Four particles on a line with contact forces, of masses 1, 1, 1 and ∞

In the 1D continuum (ħ = 1), four particles with masses 1, 1, 1 and ∞ have
H = p₁²/2 + p₂²/2 + p₃²/2 − 2δ(x₁₂) − 2δ(x₁₃) − δ(x₁₄) − 2δ(x₂₃) − 2δ(x₂₄) + δ(x₃₄).
E is the bottom of the spectrum, with particle 4 fixed, with no exchange symmetry imposed. Here xᵢⱼ = xᵢ − xⱼ.

Final and intermediate bounds are rounded outwards (lower ones down, upper ones up). Percentage gaps come from the printed bounds.

1. Pairs. If the momentum k is conjugate to a separation x, the lowest level of ak² − gδ(x) is −g²/(4a). A sum of such terms is at least the sum of their minima, and repulsions can be dropped. If each particle splits its kinetic energy equally among its attractive pairs, they get a = 1/3, 5/12, 1/6, 5/12, 1/6, and E ≥ −(4/(1/3) + 2·4/(5/12) + 1/(1/6) + 4/(1/6))/4 = −15.3.

2. Local energy. The kinks of ψ = exp(−(|x₁₂| + |x₁₃| + |x₁₄| + |x₂₃| + 2|x₂₄| − |x₃₄|)) cancel every δ. With the particles in a given order, ψ decays along each gap at a rate that sums the coefficients across it. Let Q = Σ (change of rate at a particle)²/(its mass). With rates in units of 1, Hψ/ψ = −(1/2)Q. Up to symmetry the orders are
1234: rates 3, 5, 2; Q = 3² + 2² + 3² = 22
1243: rates 3, 5, 1; Q = 3² + 2² + 1² = 14
1324: rates 3, 2, 2; Q = 3² + 1² = 10
1342: rates 3, 2, 4; Q = 3² + 1² + 4² = 26
1423: rates 3, 3, 1; Q = 3² + 2² + 1² = 14
1432: rates 3, 3, 4; Q = 3² + 1² + 4² = 26
2134: rates 4, 5, 2; Q = 4² + 1² + 3² = 26
2143: rates 4, 5, 1; Q = 4² + 1² + 1² = 18
2314: rates 4, 3, 2; Q = 4² + 1² + 1² = 18
2413: rates 4, 2, 1; Q = 4² + 1² + 1² = 18
3124: rates 1, 2, 2; Q = 1² + 1² = 2
3214: rates 1, 3, 2; Q = 1² + 2² + 1² = 6
By Barta's inequality a worst order, 1342, gives E ≥ −(1/2)·26 = −13.

3. The same ψ as a trial state. An order's weight is its relative multiplicity (1 unless marked) over the product of its rates:
Σ weights = 1/30 + 1/15 + 1/12 + 1/24 + 1/9 + 1/36 + 1/40 + 1/20 + 1/24 + 1/8 + 1/4 + 1/6 = 46/45 ≤ 1.0223,
Σ weights·Q = 22/30 + 14/15 + 10/12 + 26/24 + 14/9 + 26/36 + 26/40 + 18/20 + 18/24 + 18/8 + 2/4 + 6/6 = 536/45 ≥ 11.911,
so E ≤ −(1/2)·11.911/1.0223 ≤ −5.825.

Result: −13 ≤ E ≤ −5.825. Relative to the trial state's total binding, 5.825, the gaps are 163% (equal shares) and 123% (local energy). Orders equivalent to 1342 hold 4.1% of ψ², and those equivalent to 3124, with the largest weight, hold 24.5%.

The same argument bounds each pair of fragments. Their largest Q (0 for one without attraction) add up to one of these values, each shown for one split:
234 and 1: 3² + 2² = 13
134 and 2: 2² + 2² = 8
34 and 12: 1² + 1² = 2
24 and 13: 2² + 1² + 1² = 6
23 and 14: 1² + 1² + 1² = 3
So the break-up threshold is at least −(1/2)·13 = −6.5, which is too low for −5.825 to prove binding.

Second case. Four particles with masses 1, 1, 1 and ∞ have
H = p₁²/2 + p₂²/2 + p₃²/2 − 2δ(x₁₃) − 3δ(x₁₄) − 2δ(x₂₃) − 6δ(x₂₄).

1. Pairs. If each particle splits its kinetic energy equally among its attractive pairs, they get a = 1/2, 1/4, 1/2, 1/4, and E ≥ −(2·4/(1/2) + 9/(1/4) + 36/(1/4))/4 = −49.

2. Local energy. The kinks of ψ = exp(−(|x₁₃| + 3|x₁₄| + |x₂₃| + 6|x₂₄|)) cancel every δ. With rates in units of 1, Hψ/ψ = −(1/2)Q. Up to symmetry the orders are
1234: rates 4, 11, 9; Q = 4² + 7² + 2² = 69
1243: rates 4, 11, 2; Q = 4² + 7² + 2² = 69
1324: rates 4, 4, 9; Q = 4² + 5² = 41
1342: rates 4, 4, 7; Q = 4² + 7² = 65
1423: rates 4, 7, 2; Q = 4² + 5² + 2² = 45
1432: rates 4, 7, 7; Q = 4² + 7² = 65
2134: rates 7, 11, 9; Q = 7² + 4² + 2² = 69
2143: rates 7, 11, 2; Q = 7² + 4² + 2² = 69
2314: rates 7, 7, 9; Q = 7² + 2² = 53
2413: rates 7, 4, 2; Q = 7² + 2² + 2² = 57
3124: rates 2, 4, 9; Q = 2² + 2² + 5² = 33
3214: rates 2, 7, 9; Q = 2² + 5² + 2² = 33
By Barta's inequality a worst order, 1234, gives E ≥ −(1/2)·69 = −34.5.

3. The same ψ as a trial state.
Σ weights = 1/396 + 1/88 + 1/144 + 1/112 + 1/56 + 1/196 + 1/693 + 1/154 + 1/441 + 1/56 + 1/72 + 1/126 = 181/1764 ≤ 0.10261,
Σ weights·Q = 69/396 + 69/88 + 41/144 + 65/112 + 45/56 + 65/196 + 69/693 + 69/154 + 53/441 + 57/56 + 33/72 + 33/126 = 9463/1764 ≥ 5.3645,
so E ≤ −(1/2)·5.3645/0.10261 ≤ −26.14.

Result: −34.5 ≤ E ≤ −26.14. Relative to the trial state's total binding, 26.14, the gaps are 87.5% (equal shares) and 32.0% (local energy). Orders equivalent to 1234 hold 2.5% of ψ², and those equivalent to 1423, with the joint largest weight, hold 17.4%.

The same argument bounds each pair of fragments. Their largest Q add up to one of these values, each shown for one split:
234 and 1: 7² + 1² = 50
134 and 2: 4² + 1² = 17
124 and 3: 3² + 6² = 45
123 and 4: 1² + 1² + 2² = 6
34 and 12: 0
24 and 13: 6² + 1² + 1² = 38
23 and 14: 1² + 1² + 3² = 11
So the break-up threshold is at least −(1/2)·50 = −25, and the cluster is bound by at least 1.14.

Third case. Four particles with masses 1, 1, 1 and ∞ have
H = p₁²/2 + p₂²/2 + p₃²/2 − δ(x₁₂) − 3δ(x₁₃) − 2δ(x₁₄) − 6δ(x₂₃) − 3δ(x₂₄) − 6δ(x₃₄).

1. Pairs. If each particle splits its kinetic energy equally among its pairs, they get a = 1/3, 1/3, 1/6, 1/3, 1/6, 1/6, and E ≥ −(1/(1/3) + 9/(1/3) + 4/(1/6) + 36/(1/3) + 9/(1/6) + 36/(1/6))/4 = −108.

2. Local energy. The kinks of ψ = exp(−(1/2)(|x₁₂| + 3|x₁₃| + 4|x₁₄| + 6|x₂₃| + 6|x₂₄| + 12|x₃₄|)) cancel every δ. With rates in units of 1/2, Hψ/ψ = −(1/8)Q. Up to symmetry the orders are
1234: rates 8, 19, 22; Q = 8² + 11² + 3² = 194
1243: rates 8, 19, 21; Q = 8² + 11² + 21² = 626
1324: rates 8, 23, 22; Q = 8² + 15² + 1² = 290
1342: rates 8, 23, 13; Q = 8² + 15² + 13² = 458
1423: rates 8, 22, 21; Q = 8² + 1² + 21² = 506
1432: rates 8, 22, 13; Q = 8² + 9² + 13² = 314
2134: rates 13, 19, 22; Q = 13² + 6² + 3² = 214
2143: rates 13, 19, 21; Q = 13² + 6² + 21² = 646
2314: rates 13, 22, 22; Q = 13² + 9² = 250
2413: rates 13, 23, 21; Q = 13² + 2² + 21² = 614
3124: rates 21, 23, 22; Q = 21² + 2² + 1² = 446
3214: rates 21, 22, 22; Q = 21² + 1² = 442
By Barta's inequality the worst order, 2143, gives E ≥ −(1/8)·646 = −80.75.

3. The same ψ as a trial state.
Σ weights = 1/3344 + 1/3192 + 1/4048 + 1/2392 + 1/3696 + 1/2288 + 1/5434 + 1/5187 + 1/6292 + 1/6279 + 1/10626 + 1/10164 ≤ 0.0028726,
Σ weights·Q = 194/3344 + 626/3192 + 290/4048 + 458/2392 + 506/3696 + 314/2288 + 214/5434 + 646/5187 + 250/6292 + 614/6279 + 446/10626 + 442/10164 ≥ 1.1782,
so E ≤ −(1/8)·1.1782/0.0028726 ≤ −51.26.

Result: −80.75 ≤ E ≤ −51.26. Relative to the trial state's total binding, 51.26, the gaps are 111% (equal shares) and 57.5% (local energy). Orders equivalent to 2143 hold 6.7% of ψ², and those equivalent to 1432, with the largest weight, hold 15.2%.

The same argument bounds each pair of fragments. Their largest Q add up to one of these values, each shown for one split:
234 and 1: 12² + 18² = 468
134 and 2: 7² + 15² = 274
124 and 3: 5² + 7² = 74
123 and 4: 7² + 2² + 9² = 134
34 and 12: 12² + 1² + 1² = 146
24 and 13: 6² + 3² + 3² = 54
23 and 14: 6² + 6² + 4² = 88
So the break-up threshold is at least −(1/8)·468 = −58.5, which is too low for −51.26 to prove binding.